Gap of a valence-bond solid of spins 3/2 and 5/2

An infinite chain repeats the sites A, B, C, D, of spins 3/2, 3/2, 5/2, 5/2. H = Σhᵢ has P(3) on AB, P(3) + P(4) on BC, P(3) + P(4) + P(5) on CD and P(3) + P(4) on DA, where P(J) projects two neighbours on total spin J. Bound the bulk gap Δ.

All bounds are rounded outwards (lower ones down, upper ones up). The percentage width comes from the printed bounds, as does the percentage after “at least”, which is rounded down.

The ground state Ω has n = 1, 2, 3, 2 spin-½ singlets on AB, BC, CD, DA, which caps J at 2, 2, 2, 2, and is unique by the AKLT argument. With x = Sᵢ·Sᵢ₊₁:
AB: J = 0, 1, 2, 3 has x = −15/4, −11/4, −3/4, 9/4, so h = (4x + 15)(4x + 11)(4x + 3)/5760
BC, DA: J = 1, 2, 3, 4 has x = −21/4, −13/4, −1/4, 15/4, so h = −(4x + 21)(4x + 13)(x − 5)/1260
CD: J = 0, 1, 2, 3, 4, 5 has x = −35/4, −31/4, −23/4, −11/4, 5/4, 25/4, so h = (4x + 35)(4x + 31)(4x + 23)(48x² − 408x + 755)/12902400

Upper bounds. The single mode ΣuᵢSᵢᶻΩ is orthogonal to Ω. Sᵢᶻ raises a bond's total spin J by at most 1, so the bond costs K|uᵢ − uᵢ₊₁|², with K the product of the top J's probability, the mean squared matrix element and the first penalty. Correlations are ⟨SᵢᶻSⱼᶻ⟩ = (Sᵢ+1)(Sⱼ+1)/3 times −n/(n+2) for each bond between.
bond | J: probability | squared element | K | −n/(n+2)
AB | 0: 1/6, 1: 5/12, 2: 5/12 | 2 → 3: 7/20 | 7/48 | −1/3
BC | 1: 9/16, 2: 7/16 | 2 → 3: 32/45 | 14/45 | −1/2
CD | 0: 2/9, 1: 7/15, 2: 14/45 | 2 → 3: 27/20 | 21/50 | −3/5
DA | 1: 9/16, 2: 7/16 | 2 → 3: 32/45 | 14/45 | −1/2
For uᵢ = (−1)ⁱ a cell has energy 4277/900 and squared norm 5254/171, so Δ ≤ 0.155. Optimizing a plane wave that alters Ω's matrix-product tensors on 1, 2, 3 sites (24, 98, 422 parameters, 0.7 s) gives Δ ≤ 0.155, 0.125, 0.122 at a phase per cell of 0. On 2 sites, waves with Sᶻ = 0, 1, 2 give 0.125, 0.125, 0.346.

On three sites the penalized spins of the two bonds overlap by 6j symbols. The lowest sectors of h₁ + h₂ with several states in which both bonds can be penalized:
sites | total spin | bond spins | overlaps | least nonzero level
ABC | 3/2 | 3 × 3 | [[1/5]] | 4/5
ABC | 5/2 | 3 × 3,4 | [[9/20,√7/28]] | (E − 1)(175E² − 350E + 138) = 0, E = (35 − √259)/35
ABC | 7/2 | 3 × 3,4 | [[√2/2,1/√14]] | (E − 1)(7E² − 14E + 3) = 0, E = (7 − 2√7)/7
BCD | 3/2 | 3,4 × 3 | [[9/20], [√7/28]] | (E − 1)(175E² − 350E + 138) = 0, E = (35 − √259)/35
BCD | 5/2 | 3,4 × 3,4 | [[7/10,√21/14], [√21/14,1/14]] | (35E² − 43E + 6)(35E² − 97E + 60) = 0, E = (43 − √1009)/70
BCD | 7/2 | 3,4 × 3,4,5 | [[7√2/24,17√42/168,√22/24], [5√462/168,3√22/56,1/√672]] | (E − 1)(E − 2)(98E² − 196E + 87) = 0, E = (14 − √22)/14
DAB has the same least levels as ABC.
CDA has the same least levels as BCD.
Over all sectors, listed or not, the nonzero levels are at least 0.244 on ABC and DAB; 0.1605 on BCD and CDA. As H² ≥ Σ(hᵢ + hᵢ₊₁)² − Σhᵢ², and h² is at most its largest weight times h, H² ≥ γH holds with γ, set by CD, equal to 0.1605 + 0.1605 − 1, which is not positive.

Lower bounds. Let εₘ be the least nonzero level of m consecutive terms with open ends. Terms more than 1 apart commute, so their products are ≥ 0, and ‖h‖ ≤ 1. Squaring the block and adding its translates, as Knabe did, then gives Δ ≥ (mεₘ − 1)/(m − 1), which no length below makes positive. More flexibly, a semidefinite program makes Σᵢⱼhᵢhⱼ/(m − |i − j|) − γΣhᵢ/m + Y⊗1 − 1⊗Y ≥ 0 on the block, where Y acts on the excited states of m − 1 terms, within each total spin. Over all translates Y cancels and only distant products are missing, so H² ≥ γH and Δ ≥ γ.
m | largest matrix | εₘ ≥ | its total spin and sites | unknowns in Y | γ | seconds
2 | 4 | 0.1605 | 5/2, BCD | 8 | fails (≈ −0.60) | 0.07
3 | 15 | 0.1413 | 1, BCDA | 114 | 0.0158 | 0.4
4 | 68 | 0.1389 | 5/2, ABCDA | 1743 | 0.110 | 3
5 | 328 | 0.1395 | 0, BCDABC | – | not run | 0.8

What mattered at m = 4. Each version of that inequality is limited by a worst block state (uncertified), whose products at distance 0, 1, … add up to about the best γ, in units of its energy. With Y = 0 it has 15, 35, 35, 15% of its energy on successive terms (averaged over degenerate states), whereas Y forces equal shares, on average over where the block starts.
version | % of its energy in the leading parts of h | products by distance | γ
Y = 0 | CD(3): 41, BC(3): 22, DA(3): 22, AB(3): 9, the rest: 6 | 1.000, −1.247, 0.166, 0.004 | none
no products beyond distance 1 | CD(3): 30, BC(3): 22, DA(3): 22, AB(3): 16, the rest: 10 | 1.000, −1.176 | none
full | CD(3): 35, BC(3): 23, DA(3): 23, AB(3): 14, the rest: 5 | 1.000, −1.038, 0.144, 0.005 | 0.110

So 0.110 ≤ Δ ≤ 0.122, a width of 9.8% of the upper bound. The bound from the best explicit u above is too high by at least 27%.